Which solvable potential comes closest to a linear potential with an exponential centre in two dimensions?

In the continuum in two dimensions, H = −∇² + V(r) (ħ = 1, mass ½), with V(r) = r − 10e^(−r). With n radial nodes, bound the levels (n = 1, m = 0), (n = 0, |m| = 2), (n = 1, |m| = 1) and (n = 2, m = 0) by pointwise comparison with solvable potentials. Errors, in brackets, are relative to the kinetic energy.

Bounds are rounded outwards (lower ones down, upper ones up). Errors and the gap come from the printed numbers.

Let U be V plus the centrifugal term. If U − W ≥ c everywhere, min–max puts each level above c plus W's level, and U − W ≤ c puts it below. Each c is proved in interval arithmetic, for rounded parameters. Only some of the forms tried are listed. On each side the last is the best, leaving aside any that barely improves on a simpler one. Errors are measured from the middle of the node count's interval.

For n = 1, m = 0, U = r − 10e^(−r) − 0.25/r², and a validated node count gives 1.741 < E < 1.742, with a kinetic energy near 2.22.
- The Pöschl–Teller form, W = α²s(s − 1)/sinh²(αr) − α²b(b + 1) sech²(αr), has the level −α²(b − s − 2n)² if b > s + 2n. With α = 0.89, s = 0.5 and b = 3.42: W = −0.198025/sinh²(0.89r) − 11.97370044 sech²(0.89r) and U − W ≥ 1.886, tightest at r ≈ 0 and 1.9. Adding −(0.89·0.92)² ≈ −0.670 gives E ≥ 1.21 (24%).
- The oscillator form, W = s(s − 1)/r² + b²r², has the level b(4n + 2s + 1). With s = 0.5 and b = 0.787: W = −0.25/r² + 0.619369r² and U − W ≤ −1.827, tightest at r ≈ 2.0. Adding 0.787·6 ≈ 4.722 gives E ≤ 2.90 (52%).
- The trigonometric Rosen–Morse form, W = s(s − 1)α²/sin²(αr) − bα cot(αr), has the level −b²/(2n + 2s)² + α²(n + s)² inside a wall at π/α. With α = 0.64, s = 1.28 and b = 4.65: W = 0.14680064/sin²(0.64r) − 2.976 cot(0.64r) and U − W ≤ 1.407, tightest at r ≈ 0.31 and 2.4. Adding 1.4592² − (4.65/4.56)² ≈ 1.089 gives E ≤ 2.50 (34%).
- From above, the search found no gain from moving s away from 0.5 in the oscillator form.
The gap is 58%. This is how far the two best curves lie from U:
r | 0.16 | 1.1 | 1.8 | 2.5 | 3.3
probability inside r | 2% | 14% | 48% | 84% | 98%
Pöschl–Teller, below | 1.42 | 1.02 | 0.01 | 0.31 | 1.16
trigonometric Rosen–Morse, above | 4.62 | 0.69 | 0.19 | 0.002 | 0.49

For n = 0, |m| = 2, U = r − 10e^(−r) + 3.75/r², and a validated node count gives 2.3980 < E < 2.3981, with a kinetic energy near 2.34.
- The Coulomb form, W = s(s − 1)/r² − b/r, has the level −b²/(2n + 2s)². With s = 2.5 and b = 7.75: W = 3.75/r² − 7.75/r and U − W ≥ 4.424, tightest at r ≈ 1.6. Adding −(7.75/5)² ≈ −2.403 gives E ≥ 2.02 (16%).
- Pöschl–Teller, with α = 0.5, s = 2.18 and b = 4.65: W = 0.6431/sinh²(0.5r) − 6.568125 sech²(0.5r) and U − W ≥ 3.8635, tightest at r ≈ 1.0 and 2.3. Adding −(0.5·2.47)² ≈ −1.5252 gives E ≥ 2.338 (2.6%).
- Oscillator, with s = 2.5 and b = 0.793: W = 3.75/r² + 0.628849r² and U − W ≤ −1.863, tightest at r ≈ 1.9. Adding 0.793·6 ≈ 4.758 gives E ≤ 2.90 (21%).
- Trigonometric Rosen–Morse, with α = 0.37, s = 3.15 and b = 10.1: W = 0.92715525/sin²(0.37r) − 3.737 cot(0.37r) and U − W ≤ 3.6429, tightest at r ≈ 2.3. Adding 1.1655² − (10.1/6.3)² ≈ −1.2118 gives E ≤ 2.432 (1.5%).

For n = 1, |m| = 1, U = r − 10e^(−r) + 0.75/r², and a validated node count gives 3.195 < E < 3.196, with a kinetic energy near 2.25.
- Coulomb, with s = 1.5 and b = 7.78: W = 0.75/r² − 7.78/r and U − W ≥ 4.443, tightest at r ≈ 1.6. Adding −(7.78/5)² ≈ −2.421 gives E ≥ 2.02 (52%).
- Pöschl–Teller, with α = 0.51, s = 1.29 and b = 5.28: W = 0.09730341/sinh²(0.51r) − 8.62449984 sech²(0.51r) and U − W ≥ 4.034, tightest at r ≈ 0.55 and 2.9. Adding −(0.51·1.99)² ≈ −1.030 gives E ≥ 3.00 (8.7%).
- Oscillator, with s = 1.5 and b = 0.57: W = 0.75/r² + 0.3249r² and U − W ≤ −0.338, tightest at r ≈ 2.6. Adding 0.57·8 ≈ 4.560 gives E ≤ 4.23 (46%).
- Trigonometric Rosen–Morse, with α = 0.42, s = 2.19 and b = 8.2: W = 0.45971604/sin²(0.42r) − 3.444 cot(0.42r) and U − W ≤ 3.186, tightest at r ≈ 0.63 and 2.9. Adding 1.3398² − (8.2/6.38)² ≈ 0.143 gives E ≤ 3.33 (6.0%).

For n = 2, m = 0, U = r − 10e^(−r) − 0.25/r², and a validated node count gives 4.041 < E < 4.042, with a kinetic energy near 2.27.
- Pöschl–Teller, with α = 0.61, s = 0.5 and b = 5.63: W = −0.093025/sinh²(0.61r) − 13.88933949 sech²(0.61r) and U − W ≥ 3.841, tightest at r ≈ 0 and 3.1. Adding −(0.61·1.13)² ≈ −0.475 gives E ≥ 3.36 (30%).
- Oscillator, with s = 0.5 and b = 0.455: W = −0.25/r² + 0.207025r² and U − W ≤ 0.677, tightest at r ≈ 3.3. Adding 0.455·10 ≈ 4.550 gives E ≤ 5.23 (52%).
- Trigonometric Rosen–Morse, with α = 0.42, s = 1.6 and b = 6.95: W = 0.169344/sin²(0.42r) − 2.919 cot(0.42r) and U − W ≤ 3.316, tightest at r ≈ 0.43 and 3.8. Adding 1.512² − (6.95/7.2)² ≈ 1.3544 gives E ≤ 4.68 (28%).

By these comparisons, the step from (n = 1, m = 0) up to (n = 0, |m| = 2) is between −0.2 and 1.3, which leaves their order open.